The equation of state of the t–J model on a chain with hexagons and four sites per cell

Spin-½ electrons move on an infinite one-dimensional lattice with sites A, B, C and D in each cell, and the operators c are projected so that no site is doubly occupied. Each cell's bonds, with the far end's cell offset in brackets, are of three types:
  α: A–D, B–C
  β: C–D, A–B(1)
  γ: B–C(1), D–A(1)
Each site has three bonds.

  H = Σ_bonds [−t T_ij + J(S_i·S_j − (1/4) n_i n_j)],

with T_ij = Σ_σ (c†_iσ c_jσ + h.c.), n_i = n_i↑ + n_i↓ and S_i the spin at i. Here t = 1 and J = 0.4. Let e(n) be the ground-state energy per site at n electrons per site. What do bounds on it prove about the chemical potential, the charge gap at n = 1/2 and phase separation?

Bounds are rounded outwards (lower ones down, upper ones up), and the lines' intercepts down; a tiny safety margin can shift even round values. Percentages come from the printed numbers.

Lower bounds come from Anderson's argument. In a symmetry-averaged state equivalent terms have equal means, so one cell of H − μ Σ n_i has the same mean as any cluster operator h with the same total coefficient for each type of term. That mean is at least the lowest level of h over all particle numbers. All sites are equivalent. The coefficients are optimized on the sites A0 B0 C0 D0 A1, and then on A0 B0 C0 D0 A1 B1 C1 D1 B2 C2, there with T_ij and S_i·S_j allowed on further pairs, in 5 s a point. Sites are named by position, so B1 is site B of cell 1. Upper bounds are from matrix-product states of bond dimension up to 56. The gap between the two is given relative to the energy that the upper bound gains over uncorrelated sites, filled at random.

At n = 1/2, with sites numbered from 1 as listed, the coefficients on five sites, at μ = −0.31, round to
  h = −1.22 T_14 − 0.78 T_23 − 2 T_34 − 2 T_45 − 0.11 S_1·S_4 + 0.91 S_2·S_3 + 0.8 S_3·S_4 + 0.8 S_4·S_5 + 0.14 n_1 n_4 − 0.34 n_2 n_3 − 0.2 n_3 n_4 − 0.2 n_4 n_5 − 0.21 n_1 + 0.26 n_2 + 0.59 n_3 + 0.44 n_4 + 0.16 n_5.
With 0, 1, 2, … electrons the lowest levels are about 0.00, −2.77, −3.511, −3.513, −3.20, −0.73. The proved minimum gives e ≥ [−3.5128 − 0.31 × 2]/4 ≥ −1.034. A separate certificate, not shown, has less rounded coefficients, and its own minimum over all particle numbers gives −1.033.

The table's other lower bounds, including all those on 10 sites, come from separate certificates that are not shown. Unless stated otherwise, what follows uses the better lower bound in each row. Each certificate holds at every density, as a line of slope μ below e(n).
n | lower bound, 5 sites | lower bound, 10 sites | upper bound | uncorrelated sites | gap | the better bound's line
1/8 | −0.376 | −0.365 | −0.345 | −0.002 | 5.8% | −0.041 − 2.593n
1/4 | −0.709 | −0.631 | −0.583 | −0.009 | 8.4% | −0.291 − 1.36n
3/8 | −0.940 | −0.788 | −0.720 | −0.021 | 9.7% | −0.371 − 1.114n
1/2 | −1.033 | −0.886 | −0.808 | −0.038 | 10% | −0.681 − 0.411n
5/8 | −1.026 | −0.885 | −0.803 | −0.059 | 11% | −1.159 + 0.437n
3/4 | −0.886 | −0.795 | −0.718 | −0.084 | 12% | −1.583 + 1.05n
7/8 | −0.656 | −0.616 | −0.569 | −0.115 | 10% | −2.098 + 1.693n
Exactly, e(0) = 0.

Since e is convex, its slopes on either side of n lie between those of any chords to a lower and a higher density. The best chords give:
  n = 1/8: μ ≥ (−0.365 − 0)/0.125 ≥ −2.92 and μ ≤ (−0.583 + 0.365)/0.125 ≤ −1.74
  n = 1/4: μ ≥ (−0.631 + 0.345)/0.125 ≥ −2.29 and μ ≤ (−0.720 + 0.631)/0.125 ≤ −0.71
  n = 3/8: μ ≥ (−0.788 + 0.583)/0.125 ≥ −1.64 and μ ≤ (−0.808 + 0.788)/0.125 ≤ −0.16
  n = 1/2: μ ≥ (−0.886 + 0.583)/0.25 ≥ −1.22 and μ ≤ (−0.803 + 0.886)/0.125 ≤ 0.67
  n = 5/8: μ ≥ (−0.885 + 0.808)/0.125 ≥ −0.62 and μ ≤ (−0.569 + 0.885)/0.25 ≤ 1.27
  n = 3/4: μ ≥ (−0.795 + 0.803)/0.125 ≥ 0.06 and μ ≤ (−0.569 + 0.795)/0.125 ≤ 1.81
  n = 7/8: μ ≥ (−0.616 + 0.718)/0.125 ≥ 0.81
The charge gap at n = 1/2, the jump of the slope, is at most 0.67 + 1.22 = 1.89. Chords cannot show that it is positive.

If two densities coexist, e is linear between them. That rules out these pairs, and any that enclose them:
  0 and 1/4: mixed with weights 1/2 and 1/2, they have energy at least −0.316, but e(1/8) ≤ −0.345;
  1/8 and 3/8: mixed with weights 1/2 and 1/2, they have energy at least −0.577, but e(1/4) ≤ −0.583;
  1/4 and 5/8: mixed with weights 1/3 and 2/3, they have energy at least −0.801, but e(1/2) ≤ −0.808;
  3/8 and 3/4: mixed with weights 2/3 and 1/3, they have energy at least −0.791, but e(1/2) ≤ −0.808;
  1/2 and 7/8: mixed with weights 1/3 and 2/3, they have energy at least −0.706, but e(3/4) ≤ −0.718.

At a given μ the density minimizes e − μn. A line a + sn and a trial value Φ of e − μn then require a + (s − μ)n ≤ Φ.
  At μ = −1.5 the state with n = 1/4 reaches −0.208, so n ≥ (−0.208 + 0.041)/(−2.593 + 1.5) ≥ 0.15 and n ≤ (−0.208 + 0.371)/(−1.114 + 1.5) ≤ 0.43.
  At μ = −1 the state with n = 3/8 reaches −0.345, so n ≥ (−0.345 + 0.041)/(−2.593 + 1) ≥ 0.19 and n ≤ (−0.345 + 1.159)/(0.437 + 1) ≤ 0.57.
  At μ = 0 the state with n = 1/2 reaches −0.808, so n ≥ (−0.808 + 0.371)/(−1.114) ≥ 0.39 and n ≤ (−0.808 + 1.583)/1.05 ≤ 0.74.
  At μ = 1 the state with n = 3/4 reaches −1.468, so n ≥ (−1.468 + 0.681)/(−0.411 − 1) ≥ 0.55 and n ≤ (−1.468 + 2.098)/(1.693 − 1) ≤ 0.91.